Weighted clusters for a Kitaev–Heisenberg–Γ-type model on a three-coordinated cubic net, K = (−1, −1, −1), J = −0.2, Γ = 1

Spins 1/2 with Pauli matrices σ = (X, Y, Z) sit on an infinite three-coordinated cubic net. Its 3D cell has 24 sites (A1 to A24), and A12(0,−1,0) is A12 shifted by (0,−1,0) cells. Each cell's 36 bonds form three symmetry classes:
class 1, K₁ = −1: x-bonds A1–A5, A2–A12(0,−1,0), A11–A17, A13–A14, A16–A18, A20–A21(0,1,0); y-bonds A3–A4, A6–A10(0,0,1), A7–A8, A9–A15, A19–A23, A22–A24 (making dimers)
class 2, K₂ = −1: z-bonds A1–A3, A2–A6, A4–A11, A5–A7, A8–A21, A9–A12, A10–A13, A14–A19(1,0,0), A15–A16, A17–A24(1,0,1), A18–A23, A20–A22 (making dimers)
class 3, K₃ = −1: x-bonds A3–A6, A4–A9, A7–A10, A8–A19, A15–A24(0,0,1), A22–A23; y-bonds A1–A2, A5–A13, A11–A12, A14–A21(1,0,0), A16–A17(−1,0,0), A18–A20 (making dimers)
H = Σ K σᵞᵢσᵞⱼ + J Σ σᵢ·σⱼ + Γ Σ (σᵅᵢσᵝⱼ + σᵝᵢσᵅⱼ) counts each bond once, with J = −0.2 and Γ = 1. Here γ is the bond's own axis, and α and β are the other two. Bound the ground-state energy per site, e.

Bounds are rounded outwards (lower ones down, upper ones up). Gaps and percentages come from the printed numbers.

Let k₁, k₂, k₃ be the means of ⟨σᵞσᵞ⟩ over each class, c₁, c₂, c₃ those of ⟨σ·σ⟩ over each class and g₁, g₂, g₃ those of ⟨σᵅσᵝ + σᵝσᵅ⟩ over each class. Then e = −0.5 k₁ − 0.5 k₂ − 0.5 k₃ − 0.1 c₁ − 0.1 c₂ − 0.1 c₃ + 0.5 g₁ + 0.5 g₂ + 0.5 g₃. A symmetry that permutes the bonds' axes permutes X, Y and Z with them, by a rotation that includes time reversal if the permutation is odd. One bond is diagonal in Bell states, with levels 1.6, 0.8, −3.2, 0.8. Term by term, e ≥ −(3/2) × 3.2 = −4.8000.

Any state bounds e from above. These repeat a unit along the given cell vectors, perhaps with commuting or disjoint gates on top, so that interval arithmetic can evaluate them on the infinite lattice.
optimized unit | repeated by | e ≤
24 unentangled spins | (1,0,0) (0,1,0) (0,0,1) | −1.4209
24 spins with 36 commuting gates exp(−iθSᶻSᶻ), one a bond, in local axes | (1,0,0) (0,1,0) (0,0,1) | −1.9985
one 16-site and one 8-site cluster | (1,0,0) (0,1,0) (0,0,1) | −1.9671
one 16-site and one 8-site cluster joined by six 4-site gates | (1,0,0) (0,1,0) (0,0,1) | −2.0904

For Anderson's cluster bound, spread one cell's total couplings, −12 for k₁, −12 for k₂, −12 for k₃, −2.4 for c₁, −2.4 for c₂, −2.4 for c₃, 12 for g₁, 12 for g₂ and 12 for g₃, over the matching terms in a cluster, to make an operator W. Averaged over its symmetry copies, ⟨W⟩ = 24e in the ground state, so e ≥ λ/24 for its lowest eigenvalue λ. The weights can be tuned, and other terms added with weights that cancel over equivalent places, since neither changes that average. These are four of 28 clusters tried with tuned weights, each the best trade-off of bound and simplicity in its size range, except III, picked as a weaker contrast:
I, a class-3 bond with its four neighbours: A3, A6, A1, A2, A4, A10(0,0,1)
II, A1 with its three neighbours and four further sites: A1, A3, A2, A5, A6, A7, A4, A12(0,−1,0)
III, a square with its four neighbours: A1, A2, A6, A3, A4, A5, A10(0,0,1), A12(0,−1,0)
IV, a class-1 bond with its four neighbours and four further sites: A1, A5, A2, A13, A3, A7, A6, A10, A4, A8

The table has certified lower bounds on e, with the number of free weights in brackets. The gap is from a row's best bound to the best trial state's energy, relative to that energy's magnitude, 2.0904.
cluster | sites | bonds by class | equal weights | tuned weights | added pair terms | gap | seconds
I | 6 | 2+2+2 | −2.7440 | −2.4828 (3) | −2.4480 (17) | 17% | 0.2
II | 8 | 3+3+2 | −2.6218 | −2.4212 (15) | −2.3717 (151) | 13% | 12
III | 8 | 4+2+2 | −2.4357 | none free | −2.4115 (3) | 15% | 0.1
IV | 10 | 3+4+4 | −2.6933 | −2.3875 (9) | not run | 14% | 1
On II, tuned weights close 38% of the gap from −2.6218 and added pair terms 9.3%.

Number the sites of IV from 1 to 10. Each row's terms share its weight evenly.
for | terms | equal weight | mean in a ground state of that W | tuned weight
k₁ | 1–2 | −4 | 0.766 | −8.8
k₁ | 5–9, 6–10 | −8 | 0.880 | −3.2
k₂ | 1–5, 2–6 | −6 | 0.189 | −7.9
k₂ | 3–7, 4–8 | −6 | 0.846 | −4.1
k₃ | 1–3, 2–4 | −6 | 0.380 | −10.3
k₃ | 5–7, 6–8 | −6 | 0.349 | −1.7
c₁ | 1–2 | −0.8 | 0.771 | −1.8
c₁ | 5–9, 6–10 | −1.6 | 0.885 | −0.6
c₂ | 1–5, 2–6 | −1.2 | 0.240 | −2
c₂ | 3–7, 4–8 | −1.2 | 0.850 | −0.4
c₃ | 1–3, 2–4 | −1.2 | 0.443 | −2.6
c₃ | 5–7, 6–8 | −1.2 | 0.413 | 0.2
g₁ | 1–2 | 4 | −1.604 | 9.5
g₁ | 5–9, 6–10 | 8 | −1.807 | 2.5
g₂ | 1–5, 2–6 | 6 | −0.463 | 10.6
g₂ | 3–7, 4–8 | 6 | −1.742 | 1.4
g₃ | 1–3, 2–4 | 6 | −0.497 | 7.4
g₃ | 5–7, 6–8 | 6 | −0.417 | 4.6
Equal weights let g₂ be −1.742 on 3–7 but −0.463 on the equivalent 1–5. Tuning gives these two terms the weights 0.70 and 5.3, and both means become −0.756 in a mixture of the tuned W's lowest states. With these rounded weights, interval Cholesky factorization proves W ≥ −57.3108, so e ≥ −2.3880. The table's −2.3875 comes from a separate certificate, with the weights tuned to seven decimals.

The best lower bound is the table's entry for II with added pair terms, whose certificate isn't printed. So −2.3717 ≤ e ≤ −2.0904, which is 0.6695 to 0.9508 below the unentangled state's −1.4209.
uncertified mean | optimum of cluster II | best trial state | difference × coefficient in e
k₁ | 0.6073 | 0.4238 | 0.0918
k₂ | 0.3743 | 0.4053 | −0.0155
k₃ | 0.5288 | 0.5282 | 0.0003
c₁ | 0.6342 | 0.5256 | 0.0109
c₂ | 0.4094 | 0.4509 | −0.0042
c₃ | 0.5860 | 0.5017 | 0.0084
g₁ | −1.3180 | −0.9699 | 0.1741
g₂ | −0.7220 | −0.9425 | −0.1103
g₃ | −0.8667 | −0.6155 | 0.1256
The last column adds up to 0.2811, which differs from cluster II's gap of 0.2813 owing to rounding.

Retuning cluster II, without added terms, at other values of Γ gives these bounds, beside some of its uncertified means:
Γ | e ≥ | g₁ | g₂ | g₃
0.25 | −1.3534 | −1.20 | −0.89 | −0.54
0.5 | −1.6971 | −1.31 | −0.81 | −0.70
0.75 | −2.0553 | −1.33 | −0.79 | −0.78
1.25 | −2.7917 | −1.32 | −0.78 | −0.88
1.5 | −3.1654 | −1.31 | −0.78 | −0.91
2 | −3.9194 | −1.29 | −0.78 | −0.95
Used as a trial state at another Γ, the original ground state has energy e + (0.5 g₁ + 0.5 g₂ + 0.5 g₃)(Γ − 1), which can't be below that row's bound. Since e ≤ −2.0904, Γ = 2 gives 0.5 g₁ + 0.5 g₂ + 0.5 g₃ ≥ (−3.9194 + 2.0904)/1 ≥ −1.829 and Γ = 0.25 gives 0.5 g₁ + 0.5 g₂ + 0.5 g₃ ≤ (−1.3534 + 2.0904)/(−0.75) ≤ −0.982.